Three quarks of masses 3, 15 and 15 with linear forces alone

In the 3D continuum (ħ = 1), with no exchange symmetry imposed, H = p₁²/6 + p₂²/30 + p₃²/30 + Σ rᵢⱼ. Bound the lowest energy E at zero total momentum.

Final and intermediate bounds are rounded outwards (lower ones down, upper ones up), with their coefficients rounded in the safe direction. Gaps come from the printed numbers.

1. Sharing the kinetic energy. Each of these momenta is conjugate to its pair's separation, and is squared using p₁ + p₂ + p₃ = 0:
k₁₂ = 3p₁/4 − p₂/4, k₁₂² = 3p₁²/4 + p₂²/4 − 3p₃²/16
k₁₃ = 3p₁/4 − p₃/4, k₁₃² = 3p₁²/4 − 3p₂²/16 + p₃²/4
k₂₃ = p₂/2 − p₃/2, k₂₃² = −p₁²/4 + p₂²/2 + p₃²/2
The kinetic energy is at least 88k₁₂²/735 + 88k₁₃²/735 + 38k₂₃²/735, term by term:
p₁²: (3/4)(88/735) + (3/4)(88/735) − (1/4)(38/735) = 1/6
p₂²: (1/4)(88/735) − (3/16)(88/735) + (1/2)(38/735) = 1/30
p₃²: −(3/16)(88/735) + (1/4)(88/735) + (1/2)(38/735) = 1/30

2. The pairs. H is at least the sum of three pair Hamiltonians, each its ak² plus its potential. If φu > 0 and Q = r(h − ε)(φu)/φ ≥ 0, then h ≥ ε, by Barta's inequality. The polynomial u is the series solution of Q = 0, cut off and rounded down.
As 88/735 ≥ 1/8.36, pairs 12 and 13 are each at least h/8.36, with h = −∇² + 8.36r.
ε = 9.37, φ = exp(−3.9r): Q = −ru″ − (2 − 7.8r)u′ + (7.8 − 24.58r + 8.36r²)u.
Then u = 1 + 3.9r + 6.04r² + 4.48r³ gives Q ≥ 0.02r + 0.074r² + 23.91r³ − 59.63r⁴ + 37.45r⁵ ≥ 0, as 59.63² ≤ 4·23.91·37.45.
As 38/735 ≥ 1/19.4, pair 23 is at least h/19.4, with h = −∇² + 19.4r.
ε = 16.4, φ = exp(−5.3r): Q = −ru″ − (2 − 10.6r)u′ + (10.6 − 44.49r + 19.4r²)u.
Then u = 1 + 5.3r + 11.3r² + 11.9r³ gives Q ≥ 0.07r + 0.143r² + 104.6r³ − 310.3r⁴ + 230.8r⁵ ≥ 0, as 310.3² ≤ 4·104.6·230.8.
So E ≥ 9.37/8.36 + 9.37/8.36 + 16.4/19.4 ≥ 3.086.

3. A Gaussian. Take ψ = exp(−(r₁₂² + r₁₃² + 3r₂₃²)/2), and read its coefficients as conductances, with Laplacian
L = [2, −1, −1; −1, 4, −3; −1, −3, 4].
With node 3 grounded, its inverse is [4, 1; 1, 2]/7.
The resistances Rᵢⱼ are 4 (12), 4 (13) and 2 (23), over 7. Each component of rᵢⱼ has the variance Rᵢⱼ/2, so ⟨r⟩ = 2√(R/π) and ⟨1/r⟩ = 2/√(πR), while ⟨pᵢ²⟩ = 3Lᵢᵢ/2. The kinetic energy is (3/4)(2/3 + 4/15 + 4/15) = 0.9, and Σ⟨r⟩ = 2(√4 + √4 + √2)/√(7π) ≤ 2.3091.

4. The upper bound. Stretching that state by t gives ⟨H⟩ ≤ 0.9/t² + 2.3091t. At t = 0.92, E ≤ 3.188.

Result: 3.086 ≤ E ≤ 3.188. The gap is 9.6% of the trial state's kinetic energy, 0.9/0.92² ≈ 1.06. Exact pair levels, which guided each ε, would give 3.174, and a basis of Gaussians gives 3.179 (both uncertified).

Second case. With no exchange symmetry imposed, H = p₁²/6 + p₂²/30 + p₃²/30 + Σ (rᵢⱼ − 1/(4rᵢⱼ)).

1. Sharing the kinetic energy.
k₁₂ = 0.8p₁ − p₂/5, k₁₂² = 0.8p₁² + p₂²/5 − 0.16p₃²
k₁₃ = 0.8p₁ − p₃/5, k₁₃² = 0.8p₁² − 0.16p₂² + p₃²/5
k₂₃ = p₂/2 − p₃/2, k₂₃² = −p₁²/4 + p₂²/2 + p₃²/2
The kinetic energy is at least 55k₁₂²/486 + 55k₁₃²/486 + 14k₂₃²/243, term by term:
p₁²: 0.8·(55/486) + 0.8·(55/486) − (1/4)(14/243) = 1/6
p₂²: 0.2·(55/486) − 0.16·(55/486) + (1/2)(14/243) = 1/30
p₃²: −0.16·(55/486) + 0.2·(55/486) + (1/2)(14/243) = 1/30

2. The pairs.
As 55/486 ≥ 1/8.84, pairs 12 and 13 are each at least h/8.84, with h = −∇² − 2.21/r + 8.84r.
ε = 5.51, φ = exp(−4.5r): Q = −ru″ − (2 − 9r)u′ + (6.79 − 25.76r + 8.84r²)u.
Then u = 1 + 3.395r + 4.641r² + 3.036r³ gives Q ≥ 0.00105r + 0.00319r² + 13.046r³ − 37.181r⁴ + 26.838r⁵ ≥ 0, as 37.181² ≤ 4·13.046·26.838.
As 14/243 ≥ 1/17.4, pair 23 is at least h/17.4, with h = −∇² − 4.35/r + 17.4r.
ε = 3.7, φ = exp(−5.2r): Q = −ru″ − (2 − 10.4r)u′ + (6.05 − 30.74r + 17.4r²)u.
Then u = 1 + 3.02r + 3.15r² gives Q ≥ 0.01 + 0.039r + 9.142r² − 44.29r³ + 54.81r⁴ ≥ 0, as 44.29² ≤ 4·9.142·54.81.
So E ≥ 5.51/8.84 + 5.51/8.84 + 3.7/17.4 ≥ 1.459.

3. A Gaussian. Take ψ = exp(−(2r₁₂² + 2r₁₃² + 7r₂₃²)/2), and read its coefficients as conductances, with Laplacian
L = [4, −2, −2; −2, 9, −7; −2, −7, 9].
With node 3 grounded, its inverse is [9, 2; 2, 4]/32.
The resistances Rᵢⱼ are 9 (12), 9 (13) and 4 (23), over 32. The kinetic energy is (3/4)(4/3 + 9/15 + 9/15) = 1.9, Σ⟨1/r⟩ = 2√(32/π)·(1/√9 + 1/√9 + 1/√4) ≥ 7.4469, and Σ⟨r⟩ = 2(√9 + √9 + √4)/√(32π) ≤ 1.5958.

4. The upper bound. Stretching that state by t gives ⟨H⟩ ≤ 1.9/t² + 1.5958t − 1.8617/t. At t = 1.05, E ≤ 1.626.

Result: 1.459 ≤ E ≤ 1.626. The gap is 9.7% of the trial state's kinetic energy, 1.9/1.05² ≈ 1.72. Exact pair levels would give 1.518, and a basis of Gaussians gives 1.548 (both uncertified).